Spectral gap of a quantum tree with 13 vertices and twelve wires

The wires are BE, BL, CD, GH, GJ of length 1; AC, AK, GI of length 2; AB, CM, EF, EG of length 3. The Hamiltonian is −d²/dx², with ψ continuous and outgoing slopes that add up to zero at each vertex, so λ₁ = 0. Bound the gap λ₂. Then enclose the next levels.

Bounds are rounded outwards (lower ones down, upper ones up). Percentages and ratios come from the printed bounds.

Cutting any wire disconnects the graph, so rearrangement compares it only with an interval of the same length 23 (Nicaise): λ₂ ≥ π²/529 ≥ 0.0186.

From above, take ψ linear on each wire, with A = 4, B = −1, C = 6, D = 6, E = −3, F = −3, G = −6, H = −6, I = −6, J = −6, K = 4, L = −1, M = 7.

wire | ℓ | ∫ψ′² | ∫ψ | ∫ψ²
AB | 3 | 25/3 | 9/2 | 13
AC | 2 | 2 | 10 | 152/3
AK | 2 | 0 | 8 | 32
BE | 1 | 4 | −2 | 13/3
BL | 1 | 0 | −1 | 1
CD | 1 | 0 | 6 | 36
CM | 3 | 1/3 | 39/2 | 127
EF | 3 | 0 | −9 | 27
EG | 3 | 3 | −27/2 | 63
GH | 1 | 0 | −6 | 36
GI | 2 | 0 | −12 | 72
GJ | 1 | 0 | −6 | 36
all | 23 | 53/3 | −3/2 | 498

With its mean removed, λ₂ ≤ (53/3)/(498 − (−3/2)²/23) = 4876/137421 ≤ 0.03549.

On all such functions, ∫ψ′² − 0.033∫ψ² has the diagonal (1.256, 2.278, 1.767, 0.989, 1.590, 0.3003, 2.756, 0.989, 0.478, 0.989, 0.478, 0.989, 0.3003) and the off-diagonals −1.0055 for ℓ = 1, −0.511 for ℓ = 2 and −0.3498 for ℓ = 3. Of its pivots 1.26, 2.18, 1.55, 0.337, 1.12, 0.191, 2.58, 0.598, 0.311, −0.0066, 0.467, 3.91, 0.016, one is negative, so these functions' gap exceeds 0.033. The rest of a general ψ vanishes at the vertices, adds its energy without a cross term, and costs at least π²/9. By Cauchy–Schwarz, 1/λ₂ ≤ 1/0.033 + 9/π², so λ₂ ≥ 0.03203. Dividing the wires into equal elements, the same two arguments give:

length | nodes | lower | upper | width/upper | time
1 | 24 | 0.03409 | 0.03422 | 0.38% | 2 ms
1/2 | 47 | 0.034109 | 0.034140 | 0.091% | 4 ms
1/4 | 93 | 0.0341134 | 0.0341209 | 0.022% | 8 ms
1/8 | 185 | 0.0341144 | 0.0341163 | 0.0056% | 30 ms

On a wire of length ℓ, a solution of energy k² is fixed by its end values, which allows an exact count. The number of levels below k² is Σ⌊kℓ/π⌋ plus the number of negative Gaussian pivots of the vertex matrix with diagonal Σ cot kℓ and off-diagonals −1/sin kℓ.

Here every kℓ is below π, so only the pivots count.

k | pivots, A to M | count
0.1847 | 6.78, 11.8, 8.37, 1.81, 6.02, 1.02, 14.0, 3.23, 1.67, −0.096, 1.50, 13.8, 3.6×10⁻⁵ | 1
0.18471 | 6.78, 11.8, 8.37, 1.81, 6.02, 1.02, 13.9, 3.23, 1.67, −0.096, 1.50, 13.8, −0.00016 | 2

The count alone gives 0.0341140 ≤ λ₂ ≤ 0.0341178, and its lower bound is 1.8 times the first one. The elements' best lower and upper bounds are sharper, so in all 0.0341144 ≤ λ₂ ≤ 0.0341163.

The same count encloses the next levels, here beside Friedlander's lower bound (nπ/46)² and the levels ((n − 1)π/23)² of an interval, which are no bound in general.

n | Friedlander | interval | lower | upper
3 | 0.0419 | 0.0746 | 0.1169 | 0.1170
4 | 0.0746 | 0.168 | 0.2005 | 0.2006
5 | 0.116 | 0.299 | 0.3927 | 0.3928
6 | 0.167 | 0.466 | 0.6168 | 0.6169
7 | 0.228 | 0.672 | 0.7242 | 0.7243
8 | 0.298 | 0.914 | 0.9782 | 0.9783
9 | 0.377 | 1.19 | 1.186 | 1.187
10 | 0.466 | 1.51 | 1.803 | 1.805
11 | 0.564 | 1.87 | 1.898 | 1.899
12 | 0.671 | 2.26 | 2.467 | 2.468